Barta bounds for the 8iφ level of FH⁹⁺ at R = 1.2

An electron in ℝ³ has H = −½Δ − 9/r_A − 1/r_B in atomic units, with A and B fixed 1.2 apart. With ξ = (r_A+r_B)/1.2 and η = (r_B−r_A)/1.2, 8iφ is ρ³e^(3iφ)f(ξ)g(η), in cylindrical ρ and φ, where f has one node and g has 3 nodes. We enclose its energy E without any integral.

Bounds are rounded outwards (lower ones down, upper ones up). Gaps come from the printed bounds.

For E = −(25/18)p², 2r_Ar_B(H−E) acts on fg as the sum of
X = −(ξ²−1)∂² − 8ξ∂ + p²(ξ²−1) − 12ξ and Y = −(1−η²)∂² + 8η∂ + p²(1−η²) − 9.6η.
X's second eigenvalue α and Y's fourth β grow with p and cancel at 8iφ, so α + β ≥ 0 at some p proves E ≥ −(25/18)p². Barta's inequality, applied between the nodes, keeps them within the ranges of Xf/f and Yg/g for trial functions with the right numbers of nodes. These ratios have poles unless Xf and Yg vanish at the nodes.

From below, take p = 0.7515, t = (ξ−1)/(ξ+1) in [0,1), and f = (ξ+1)^(3.985) e^(−0.7515ξ)h(t). Then Xf/f has the term (1.503×7.985 − 12)ξ ≥ 0.001455, and the rest is −21.9295 − 27.8352t − [t(1−t)²h″ + (4 + 2.964t − 9.97t²)h′]/h. Put h = (t−0.8062)exp(∫v dt) with v ≈ 1.4946, which makes Xf vanish at 0.8062. That makes the rest
−22.9461 − 20.9604t + 16.3789t² − 2.2337t³,
whose turning and end values are −22.9461 at t = 0, −30.3961 at 0.76 and −29.7612 at 1. Adding the ξ term's 0.001455, α ≥ −30.395.
Put g = (η+0.432)(η−0.113)(η−0.598)exp(∫v dη) with v ≈ 0.6838 + 0.0084η + 0.0056η², which makes Yg vanish at −0.432, 0.113 and 0.598. Then Yg/g = 0.5648 − 9.6η − 0.5648η² − (1−η²)(0.4760 + 0.0227η + 0.0077η² + (9×10⁻⁵)η³ + (3×10⁻⁵)η⁴) + 8η(0.6838 + 0.0084η + 0.0056η²) − (−30.3391 − 4.0802η − 0.0533η² − 0.0337η³), the last bracket coming from differentiating the factor (η+0.432)(η−0.113)(η−0.598). That is
30.4279 − 0.0719η + 0.0237η² + 0.1011η³ + 0.0077η⁴ + (9×10⁻⁵)η⁵ + (3×10⁻⁵)η⁶,
whose turning and end values are 30.4300 at η = −1, 30.4587 at −0.59, 30.4096 at 0.41 and 30.4886 at 1. So β ≥ 30.409, α + β ≥ 0.014, and E ≥ −(25/18)(0.7515)² ≥ −0.7844. Here and below, coefficients are shown rounded, but each step and value uses the exact ones.

From above, take p = 0.71, and f = (ξ+1)^(4.45) e^(−0.71ξ)h(t). Then Xf/f has the term (1.42×8.45 − 12)ξ ≤ −0.001, and the rest is −24.119 − 33.153t − [t(1−t)²h″ + (4 + 4.06t − 10.9t²)h′]/h. Put h = (t−0.8306)exp(∫v dt) with v ≈ 3.097, which makes Xf vanish at 0.8306. That makes the rest
−31.691 − 37.174t + 46.746t² − 9.591t³,
whose turning and end values are −31.691 at t = 0, −39.834 at 0.46 and −31.711 at 1. Adding the ξ term's −0.001, α ≤ −31.69.
Put g = (η+0.432)(η−0.113)(η−0.598)exp(∫v dη) with v ≈ 0.684 + 0.008η + 0.006η², which makes Yg vanish at −0.432, 0.113 and 0.598. Then Yg/g = 0.504 − 9.6η − 0.504η² − (1−η²)(0.476 + 0.023η + 0.008η² + (9×10⁻⁵)η³ + (3×10⁻⁵)η⁴) + 8η(0.684 + 0.008η + 0.006η²) − (−30.339 − 4.080η − 0.053η² − 0.034η³)
= 30.367 − 0.072η + 0.084η² + 0.101η³ + 0.008η⁴ + (9×10⁻⁵)η⁵ + (3×10⁻⁵)η⁶,
whose turning and end values are 30.430 at η = −1, 30.432 at −0.90, 30.356 at 0.28 and 30.489 at 1. So β ≤ 30.49, α + β ≤ −1.2, and E ≤ −(25/18)(0.71)² ≤ −0.700.

At p = 0.7515, α's floor −30.395 becomes −36.82 with the node 0.8062 at 0.7962 and −38.78 with the node 0.8062 at 0.8162. At p = 0.7515, β's floor 30.409 becomes 24.95 with the node −0.432 at −0.482, 7.04 with the node −0.432 at −0.382, 8.16 with the node 0.113 at 0.063, 14.55 with the node 0.113 at 0.163, 2.51 with the node 0.598 at 0.548 and 17.85 with the node 0.598 at 0.648. Without (ξ+1)^(3.985), Xf/f would fall like −5.988ξ and give no bound.

Tuning p, the nodes and the polynomials in the two exponents, of the listed degrees in t and η, gives these bounds on E. It starts from a fit to the finite-difference results below. The slack is how far the floors lie under α and β at the true p.
degrees | lower | upper | gap/(−E) | slack under α, β | time
1, 3 | −0.784 | −0.719 | 8.3% | 0.1, 0.0001 | 0.1 s
1, 4 | −0.784 | −0.719 | 8.3% | 0.1, 3×10⁻⁶ | 0.2 s
2, 5 | −0.7823 | −0.7799 | 0.31% | 0.01, <10⁻⁶ | 0.1 s
2, 6 | −0.7823 | −0.7799 | 0.31% | 0.01, <10⁻⁶ | 0.1 s
3, 7 | −0.78205 | −0.78170 | 0.045% | 0.0007, <10⁻⁶ | 0.3 s
4, 9 | −0.782033 | −0.782016 | 0.0022% | 0.0001, <10⁻⁶ | 0.5 s
5, 11 | −0.7820310 | −0.7820274 | 0.00046% | 1×10⁻⁵, <10⁻⁶ | 1.3 s

Finite differences, uncertified, give E ≈ −0.782031 and α = −β ≈ −30.44, with f vanishing at t ≈ 0.807 and g vanishing at η ≈ −0.432, 0.113 and 0.598.